A particle in a polyiamond of 40 triangles

·· ·· ·· ▲A ·· ·· ·· ·· ▼B ▲C
·· ▼D ▲E ▼F ▲G ▼H ▲I ▼J ▲K ▼L
·· ▲M ▼N ▲O ▼P ▲Q ▼R ▲S ▼T ▲U
▲V ▼W ▲X ▼Y ▲Z ▼a ▲b ▼c ▲d ▼e
▼f ▲g ▼h ·· ▼i ▲j ▼k ·· ▼l ▲m
·· ▼n ·· ·· ·· ·· ·· ·· ·· ··

These equilateral triangles of side 1 are joined along their common edges. Bound the lowest eigenvalue λ₁ of the continuum −∇² with hard walls. Then enclose the next levels.

Bounds are rounded outwards (lower ones down, upper ones up), and the tabulated levels μ are rounded down. Gaps and ratios come from the printed bounds.

The area is 10√3, so Faber–Krahn gives λ₁ ≥ 1.048. Along the three lattice directions, chord lengths ℓ are at most (5, 5, 4) in G, H, O, P, S, Y, b and c; (5, 4, 4) in E, F, I, N, Q, R, Z and a; (5, 5, 3) in K and T. Each chord costs at least π²/ℓ², |∇ψ|² is 2/3 of the three squared derivatives' sum, and no triangle, listed or not, has a smaller Σ1/ℓ² than the first, so λ₁ ≥ (2π²/3)(1/25 + 1/25 + 1/16) ≥ 0.9376.

Crouzeix–Raviart functions are linear on each triangle and match only at edge midpoints. Their lowest level μ obeys μu = 16u − 4s, where s sums u over the other edges of an edge's two triangles. By Collatz–Wielandt, the largest s/u for any positive u on the 48 inner edges bounds μ from below:

edge | u | s | s/u ≤
AF | 27 | 43 + 54 = 97 | 3.593
BC | 2 | 6 | 3.000
CL | 6 | 2 + 20 = 22 | 3.667
DE | 26 | 43 + 50 = 93 | 3.577
EF | 43 | 27 + 26 + 50 + 54 = 157 | 3.652
EN | 50 | 26 + 43 + 41 + 72 = 182 | 3.640
FG | 54 | 27 + 43 + 48 + 79 = 197 | 3.649
GH | 48 | 54 + 79 + 43 = 176 | 3.667
GP | 79 | 54 + 48 + 90 + 98 = 290 | 3.671
HI | 43 | 48 + 39 + 70 = 157 | 3.652
IJ | 39 | 43 + 70 + 27 = 140 | 3.590
IR | 70 | 43 + 39 + 94 + 81 = 257 | 3.672
JK | 27 | 39 + 20 + 39 = 98 | 3.630
KL | 20 | 6 + 27 + 39 = 72 | 3.600
KT | 39 | 27 + 20 + 61 + 32 = 140 | 3.590
MN | 41 | 50 + 27 + 72 = 149 | 3.635
MW | 27 | 41 + 20 + 38 = 99 | 3.667
NO | 72 | 50 + 41 + 90 + 81 = 262 | 3.639
OP | 90 | 79 + 72 + 81 + 98 = 330 | 3.667
OY | 81 | 72 + 90 + 61 + 74 = 297 | 3.667
PQ | 98 | 79 + 90 + 94 + 96 = 359 | 3.664
QR | 94 | 70 + 98 + 96 + 81 = 345 | 3.671
Qa | 96 | 98 + 94 + 81 + 79 = 352 | 3.667
RS | 81 | 70 + 94 + 61 + 71 = 296 | 3.655
ST | 61 | 39 + 81 + 71 + 32 = 223 | 3.656
Sc | 71 | 81 + 61 + 67 + 51 = 260 | 3.662
TU | 32 | 39 + 61 + 16 = 116 | 3.625
Ue | 16 | 32 + 25 = 57 | 3.563
VW | 20 | 27 + 8 + 38 = 73 | 3.650
Vf | 8 | 20 + 8 = 28 | 3.500
WX | 38 | 27 + 20 + 61 + 31 = 139 | 3.658
XY | 61 | 81 + 38 + 31 + 74 = 224 | 3.673
Xh | 31 | 38 + 61 + 13 = 112 | 3.613
YZ | 74 | 81 + 61 + 81 + 48 = 271 | 3.663
Za | 81 | 96 + 74 + 48 + 79 = 297 | 3.667
Zi | 48 | 74 + 81 + 18 = 173 | 3.605
ab | 79 | 96 + 81 + 67 + 45 = 289 | 3.659
bc | 67 | 71 + 79 + 45 + 51 = 246 | 3.672
bk | 45 | 79 + 67 + 18 = 164 | 3.645
cd | 51 | 71 + 67 + 25 + 23 = 186 | 3.648
de | 25 | 16 + 51 + 23 = 90 | 3.600
dl | 23 | 51 + 25 + 7 = 83 | 3.609
fg | 8 | 8 + 13 + 6 = 27 | 3.375
gh | 13 | 31 + 8 + 6 = 45 | 3.462
gn | 6 | 8 + 13 = 21 | 3.500
ij | 18 | 48 + 18 = 66 | 3.667
jk | 18 | 45 + 18 = 63 | 3.500
lm | 7 | 23 | 3.286

So μ ≥ 16 − 4×224/61 = 80/61, from XY. Liu's bound 1/λ₁ ≤ 1/μ + (0.1893h)² allows for what such functions miss on triangles of side h. With h = 1 it gives λ₁ ≥ 1.252. From above, take a continuous piecewise linear ψ with these values on the lattice with h = 1/2, where dots lie on the wall:

                 ·               ·   ·   ·
               ·   ·               ·   0   ·
     ·   ·   ·   3   ·   ·   ·   ·   ·   0   ·
       ·   2   6   8   9   9   7   5   2   ·
         ·   7  12  15  16  14  11   6   ·
       ·   6  12  17  19  19  16  11   5   ·
     ·   4   9  14  18  19  17  13   8   3   ·
   ·   3   6   8  11  15  15  11   7   4   ·
 ·   1   3   3   ·   7  10   7   ·   2   ·
   ·   1   1   ·   ·   4   4   ·   ·   0   ·
     ·   0   ·       ·   ·   ·       ·   ·   ·
       ·   ·
         ·

With Σψ² = 5603 and Σψψ′ = 15084 over neighbouring pairs, λ₁ ≤ 32(16809 − 15084)/(16809 + 15084) ≤ 1.731. On finer meshes, the same two methods give:

h | edges | μ | lower | upper | gap/upper | time
1/2 | 216 | 1.5093 | 1.489 | 1.720 | 13% | 10 ms
1/4 | 912 | 1.562 | 1.556 | 1.641 | 5.2% | 20 ms
1/8 | 3744 | 1.58348 | 1.582 | 1.614 | 2.0% | 50 ms
1/16 | 15168 | 1.5919 | 1.591 | 1.605 | 0.87% | 1.1 s (also bounding λ₂ to λ₉)

The finest mesh also proves λ₂ ≥ ρ = 3.1. For a normalized trial state u of energy Λ < ρ and a field σ with div σ = −Λu, let η² = ∫|σ − ∇u|². Lehmann–Goerisch gives 1/λ₁ ≤ 1/Λ + ρη²/(Λ²(ρ − Λ)).

degree | triangles | η² | lower | upper Λ | gap/upper | time
2 | 160 | 0.0233 | 1.567 | 1.615 | 3.0% | 20 ms
4 | 160 | 0.0058 | 1.589 | 1.6015 | 0.78% | 20 ms
2 | 328, graded | 0.0032 | 1.5940 | 1.6006 | 0.41% | 20 ms
4 | 496, graded | 2.8×10⁻⁵ | 1.597776 | 1.597834 | 0.0036% | 60 ms

With λ₆ ≥ 7.47 and five trial states of degree 4, the matrix form of the same bound gives:

level | Liu, h = 1/16 | lower | upper | upper over λ₁'s
2 | 3.100 | 3.11178 | 3.11195 | 1.95
3 | 4.614 | 4.63244 | 4.63279 | 2.90
4 | 4.882 | 4.89054 | 4.89064 | 3.06
5 | 6.252 | 6.27384 | 6.27462 | 3.93